Anharmonic zero-point energy of FMgI

In dimensionless normal coordinates q ∈ ℝ⁴, without rotational and Coriolis terms, model FMgI by H = Σωᵢ(pᵢ² + qᵢ²)/2 + V₃ + V₄ + 0.3Σqᵢ⁶, with pᵢ = −i∂ᵢ. In cm⁻¹, ω₁ = 762 (Mg–F stretch), ω₂ = 262 (Mg–I stretch), ω₃ = 121 (bend) and ω₄ = 121 (bend), and

V₃ = −37q₁³ − 27q₁²q₂ + 9.6q₁q₂² + 67(q₁q₃² + q₁q₄²) − 7.8q₂³ + 18(q₂q₃² + q₂q₄²),
V₄ = 2.9q₁⁴ + 1.2q₁²q₂² − 15(q₁²q₃² + q₁²q₄²) + 0.3q₂⁴ − 1.4(q₂²q₃² + q₂²q₄²) + 3.7(q₃⁴ + q₄⁴) + 7.3q₃²q₄².

These are the leading terms, rounded, of a fit to B3LYP/def2-TZVPP gradients, and the sextic wall is added by hand. Bound the lowest eigenvalue E. All claims are about this model, not about experiment.

Bounds, including any figure marked "at least", are rounded outwards (lower ones down, upper ones up), and the threshold for t is rounded up. Widths and percentages come from the printed numbers.

The wall is needed. Without it, the potential along q = t(−1, 0, 1, 0) is 441.5t² − 30t³ − 8.4t⁴, negative beyond t = 5.69, so a wave packet moved out there has arbitrarily low energy.

The harmonic ground state has energy 633, plus ¾(2.9 + 0.3 + 7.4) + ¼(1.2 − 30 − 2.8 + 7.3) = 1.875 from V₄ and 2.25 from the wall. So E ≤ 637.125. At second order, V₃'s mean slopes lower this by 16.3²/1524 + 7.2²/524 = 0.273, and its three-quantum states by 3.184 (1.118 from q₁q₃²). The result, 633.668, is no bound.

For polynomials Wᵢ(q), ‖(∂ᵢ + Wᵢ)ψ‖² ≥ 0 says that pᵢ² ≥ ∂ᵢWᵢ − Wᵢ². So E ≥ L if the potential plus Σωᵢ(∂ᵢWᵢ − Wᵢ²)/2 − L is a sum of squares. A semidefinite program finds W and Gram matrices of sizes 16, 8, 8 and 3, which are then made exact and checked. The slack is the distance from L to the best upper bound, 633.44, relative to the 3.69 by which the harmonic state lies above that.

terms in Wᵢ | coefficients | L | slack | time
linear | 8 | 370.6 | 7120% | 100 ms
linear, and qᵢ², qᵢ³ | 14 | 518.8 | 3110% | 100 ms
any quadratic (without qᵢ³) | 22 | 582.2 | 1390% | 100 ms
cubic in qᵢ and one other mode | 42 | 632.2 | 34% | 200 ms
any cubic | 48 | 632.3 | 31% | 200 ms

Ritz's method gives E ≤ 636.53 with up to 2 quanta (15 states), 633.50 with up to 4 quanta (70 states), 633.46 with up to 6 quanta (210 states) and 633.44 with up to 14 quanta (3060 states).

The last certificate's largest terms are

W₁ ≈ 0.998q₁ + 0.063q₃² + 0.063q₄² − 0.048q₁² − 0.032q₁q₂
W₂ ≈ 1.006q₂ − 0.045 + 0.037q₃² + 0.037q₄² − 0.029q₂²
W₃ ≈ 0.999q₃ + 0.161q₁q₃ + 0.066q₂q₃ − 0.034q₁²q₃ + 0.022q₃³
W₄ ≈ 0.999q₄ + 0.161q₁q₄ + 0.066q₂q₄ − 0.034q₁²q₄ + 0.022q₄³

To first order, 67q₁q₃² calls for 2·67/1004 = 0.13 as the coefficient of q₁q₃ in W₃; the optimum has 0.16. The dual program is a relaxation: it minimizes the energy over moments of q that obey just these inequalities. The next table gives the fall in L when one Wᵢ alone is kept linear, and uncertified moments for linear W / cubic W / the best Ritz state.

mode | loss | ⟨q⟩ | ⟨q²⟩ | ⟨q⁴⟩
1 (762) | 140 | −0.204 / −0.023 / −0.022 | 0.986 / 0.512 / 0.509 | 12.28 / 0.80 / 0.77
2 (262) | 4.9 | −0.038 / 0.028 / 0.028 | 0.548 / 0.502 / 0.499 | 3.95 / 0.75 / 0.74
3 (121) | 0.92 | 0 | 1.124 / 0.498 / 0.491 | 15.88 / 0.78 / 0.71
4 (121) | 0.92 | 0 | 1.124 / 0.498 / 0.491 | 15.88 / 0.78 / 0.71

Of the first row's slack, the second row (one-mode terms) removes 56%, and the fourth (those and pairs of modes) 99.53%. For this model of FMgI, 632.3 ≤ E ≤ 633.44, a width of 0.18% of E. The harmonic value 633 is not excluded, and the second-order one is too high by at least 0.22. With the wall raised from 0.3, the same methods give [635.0, 637.5] (width 2.5) at 0.9 and [643.3, 649.3] (width 6.0) at 3.

Gaps and ratios use the printed bounds unless stated. Intermediate decimals and uncertified values are each rounded from full precision. The final lower bound is the row 'any cubic', and needs its whole certificate, not just the terms printed.